Proving the ground-state spin of a ligand-centred triangle of ions of spin 1, 1/2 and 1/2, with an extra electron as the hopping varies

The cluster has six orbitals and nine electrons, with model parameters in eV:
- ion A: orbitals d₁ and d₂ at ε = −2.8; U = 4, J = 0.6
- ions B and C: orbital d₁ at ε = 0; U = 4
- ligand L: orbitals x and y at ε = 0; no interaction
Each atom has Σ εᵢnᵢ + U Σ nᵢ↑nᵢ↓, plus Kanamori's (U − 5J/2)nᵢnⱼ − 2J Sᵢ·Sⱼ + J(c†ᵢ↑c†ᵢ↓cⱼ↓cⱼ↑ + h.c.) for each pair of its orbitals. The hopping −t Σσ (c†ᵢσ cⱼσ + h.c.) has t = 0.8 for A(d₁)–L(x); t = −0.4 for B(d₁)–L(x) and C(d₁)–L(x); t = 0.69 for B(d₁)–L(y); t = −0.69 for C(d₁)–L(y).

Let H(λ) be this Hamiltonian with every hopping multiplied by λ. E(S) is the finite model's lowest energy with nine electrons and total spin S. Which spin is lowest at each point of 1 ≤ λ ≤ 2.4?

Lower bounds are rounded down, intervals where the spin is proved are rounded inwards, and those that contain a crossing outwards. Percentages come from the printed intervals.

Values on a grid prove nothing in between, but each E is a minimum of functions linear in λ, and so is concave. It therefore lies above the chord through any two lower bounds, between their points, and below the straight line ⟨H(λ)⟩ of any one trial state, whose slope is that state's hopping energy per unit λ. The lower bounds below come from verified Cholesky factorizations (the numbers of multiplets are 70 for S = 1/2 and 20 for S = 3/2; 0.1 s in all), and the lines from the lowest state at each point, rounded upwards.

λ | E(1/2) ≥ | line above E(1/2) | E(3/2) ≥ | line above E(3/2)
1 | 0.1793 | 1.0224 − 0.843λ | 0.1475 | 1.0065 − 0.8589λ
1.3 | −0.1127 | 1.3237 − 1.1048λ | −0.1396 | 1.2242 − 1.0489λ
1.5 | −0.3514 | 1.5731 − 1.2829λ | −0.3604 | 1.3745 − 1.1564λ
1.56 | −0.4300 | 1.655 − 1.3364λ | −0.4307 | 1.4195 − 1.1859λ
1.6 | −0.4842 | 1.7112 − 1.372λ | −0.4785 | 1.4495 − 1.2049λ
1.8 | −0.7761 | 2.0078 − 1.5465λ | −0.7284 | 1.5972 − 1.2919λ
2.4 | −1.8448 | 2.9315 − 1.99λ | −1.5668 | 2.0055 − 1.4883λ

The lines above E(1/2) from λ = 1.8 and 2.4 meet at λ ≈ 2.08275, at a height of −1.2132. The rival chord, under E(3/2), is at −1.1235 there and clears both ends too, so S = 1/2 on that whole interval. Between λ = 1.6 and 1.56, the chord under E(3/2) minus the line 1.7112 − 1.372λ above E(1/2) goes from 0.0055 to −0.00158, which gives S = 1/2 from 1.6 down to 1.569. The points were chosen one at a time, each near the middle of a long stretch that was still open. Using every interval's chords and the lines from its two ends, they decide this much:

point added | proved | share of the range left open
1 and 2.4 | S = 3/2 on (1, 1.05); S = 1/2 on (2.04, 2.4) | 71%
1.5 | S = 3/2 on (1, 1.15) and (1.41, 1.51); S = 1/2 on (1.98, 2.4) | 52%
1.8 | S = 3/2 on (1, 1.15) and (1.41, 1.53); S = 1/2 on (1.66, 2.4) | 28%
1.3 | S = 3/2 on (1, 1.53); S = 1/2 on (1.66, 2.4) | 9.3%
1.6 | S = 3/2 on (1, 1.552); S = 1/2 on (1.572, 2.4) | 1.4%
1.56 | S = 3/2 on (1, 1.5629); S = 1/2 on (1.5665, 2.4) | 0.26%

The quartet and the doublet cross somewhere in 1.5629 ≤ λ ≤ 1.5665. At λ = 1.56 their lines' slopes are −1.1859 and −1.3364, so raising λ favours the doublet.